Chiral two-photon Rabi model with a Kerr term: which of two sectors lies lower

A doublet (σz = ±1, σ₊ = σ₋† = |↑⟩⟨↓|) couples to untruncated oscillators a and b. In units of a's quantum,
H = a†a + b†b + 0.5σz + 0.02a†²a² + 0.3(a²σ₊ + a†²σ₋) + 0.3(b†²σ₊ + b²σ₋).
E₁ is the lowest energy among the states that H connects to |0,0,↓⟩ (no quanta in a, none in b), and E₂ the same for |0,1,↓⟩. Enclose E₂ − E₁.

Bounds are rounded outwards (lower ones down, upper ones up), and pivots are rounded down. Gaps come from the printed numbers.

First sector. a²σ₊ annihilates |0,0,↓⟩, and b†²σ₊ and a†²σ₋ alternately generate |0,0,↓⟩, |0,2,↑⟩, |2,2,↓⟩, |2,4,↑⟩, |4,4,↓⟩, …. In this chain d(n) = ⟨n|H|n⟩ and β(n) = ⟨n−1|H|n⟩², counting sites from 0.
|2j,2j,↓⟩: d(2j) = 2j + 2j − 0.5 + 0.02(2j)(2j−1) = 0.08j² + 3.96j − 0.5, β(2j) = 0.09(2j)(2j−1).
|2j,2j+2,↑⟩: d(2j+1) = 2j + (2j+2) + 0.5 + 0.02(2j)(2j−1) = 0.08j² + 3.96j + 2.5, β(2j+1) = 0.09(2j+2)(2j+1).
Thus d = −0.5, 2.5, 3.54, 6.54, 7.74, 10.74, 12.1, 15.1, … and β = 0, 0.18, 0.18, 1.08, 1.08, 2.7, 2.7, 5.04, ….

Second sector. a²σ₊ annihilates |0,1,↓⟩, and b†²σ₊ and a†²σ₋ alternately generate |0,1,↓⟩, |0,3,↑⟩, |2,3,↓⟩, |2,5,↑⟩, |4,5,↓⟩, ….
|2j,2j+1,↓⟩: d(2j) = 2j + (2j+1) − 0.5 + 0.02(2j)(2j−1) = 0.08j² + 3.96j + 0.5, β(2j) = 0.09(2j)(2j−1).
|2j,2j+3,↑⟩: d(2j+1) = 2j + (2j+3) + 0.5 + 0.02(2j)(2j−1) = 0.08j² + 3.96j + 3.5, β(2j+1) = 0.09(2j+3)(2j+2).
Thus d = 0.5, 3.5, 4.54, 7.54, 8.74, 11.74, 13.1, 16.1, … and β = 0, 0.54, 0.18, 1.8, 1.08, 3.78, 2.7, 6.48, ….

In the first sector, ψ = (20, −3) has Σψ² = 409 and Σdψ² = −200 + 22.5 = −177.5, and the links subtract 2(60√0.18) ≥ 50.91, so ⟨H⟩ ≤ (−177.5 − 50.91)/409 ≤ −0.558. For any weight q > 0, a link can lower the energy by at most qψ(n)² + (β/q)ψ(n−1)², by a completed square. So H ≥ diag R, with R(n) = d(n) − q(n) − β(n+1)/q(n+1) and q(0) = 0. In the second sector, q(2j) = 1.25(2j) and q(2j+1) = 1.25(2j+3) give
R(2j) = 0.08j² + 3.96j + 0.5 − 1.25(2j) − 0.072(2j+2) = 0.08j² + 1.316j + 0.356,
R(2j+1) = 0.08j² + 3.96j + 3.5 − 1.25(2j+3) − 0.072(2j+1) = 0.08j² + 1.316j − 0.322.
Beyond site 3, R(n) ≥ R(5) = 2.63 ≥ x = 0.326, so there the pivots of H − x, eliminated inwards by p(n) = d(n) − x − β(n+1)/p(n+1), are at least q(n). From q(4) = 5, rounding down:
p(3): 7.214 − 1.08/5 → 6.998
p(2): 4.214 − 1.8/6.998 → 3.956
p(1): 3.174 − 0.18/3.956 → 3.128
p(0): 0.174 − 0.54/3.128 → 0.001
All are positive, so E₂ ≥ 0.326 > −0.558 ≥ E₁.

Conversely, for E₂, ψ = (50, −12, 1) has Σψ² = 2645 and Σdψ² = 1250 + 504 + 4.54 = 1758.54, and the links subtract 2(600√0.54 + 12√0.18) ≥ 891.9, so ⟨H⟩ ≤ (1758.54 − 891.9)/2645 ≤ 0.328. For E₁, q(2j) = 1.6(2j) and q(2j+1) = 1.6(2j+2) give
R(2j) = 0.08j² + 3.96j − 0.5 − 1.6(2j) − 0.05625(2j+1) = 0.08j² + 0.6475j − 0.55625,
R(2j+1) = 0.08j² + 3.96j + 2.5 − 1.6(2j+2) − 0.05625(2j+1) = 0.08j² + 0.6475j − 0.75625.
Beyond site 3, R(n) ≥ R(5) = 0.85875 ≥ x = −0.561, and from q(4) = 6.4:
p(3): 7.101 − 1.08/6.4 → 6.932
p(2): 4.101 − 1.08/6.932 → 3.945
p(1): 3.061 − 0.18/3.945 → 3.015
p(0): 0.061 − 0.18/3.015 → 0.001
Hence 0.884 ≤ E₂ − E₁ ≤ 0.328 + 0.561 = 0.889.

With more digits, and the two gaps' sum relative to the splitting of about 0.887:
last site kept | E₁ | E₂ | both gaps/splitting | decided | time
1 | [−0.5600, −0.5588] | [0.3259, 0.3297] | 0.0056 | yes | 6 ms
2 | [−0.559723, −0.559686] | [0.32730, 0.32747] | 2.3e-4 | yes | 6 ms
3 | [−0.55971973, −0.55971889] | [0.3273200, 0.3273247] | 6.2e-6 | yes | 6 ms
So 0.8870388 ≤ E₂ − E₁ ≤ 0.8870445 from the last row, against 1 without the coupling. The last row's upper states have ⟨a†a⟩ ≈ 4.58e-4, ⟨b†b⟩ ≈ 0.0393 and ⟨σz⟩ ≈ −0.961, against ⟨a†a⟩ ≈ 0.00124, ⟨b†b⟩ ≈ 1.11 and ⟨σz⟩ ≈ −0.895 (uncertified).

With the couplings scaled by λ:
λ | E₂ − E₁
0.25 | [0.992, 0.993]
0.5 | [0.970, 0.971]
0.75 | [0.934, 0.935]
1 | [0.887, 0.888]
1.25 | [0.828, 0.829]
1.5 | [0.761, 0.762]
2 | [0.607, 0.608]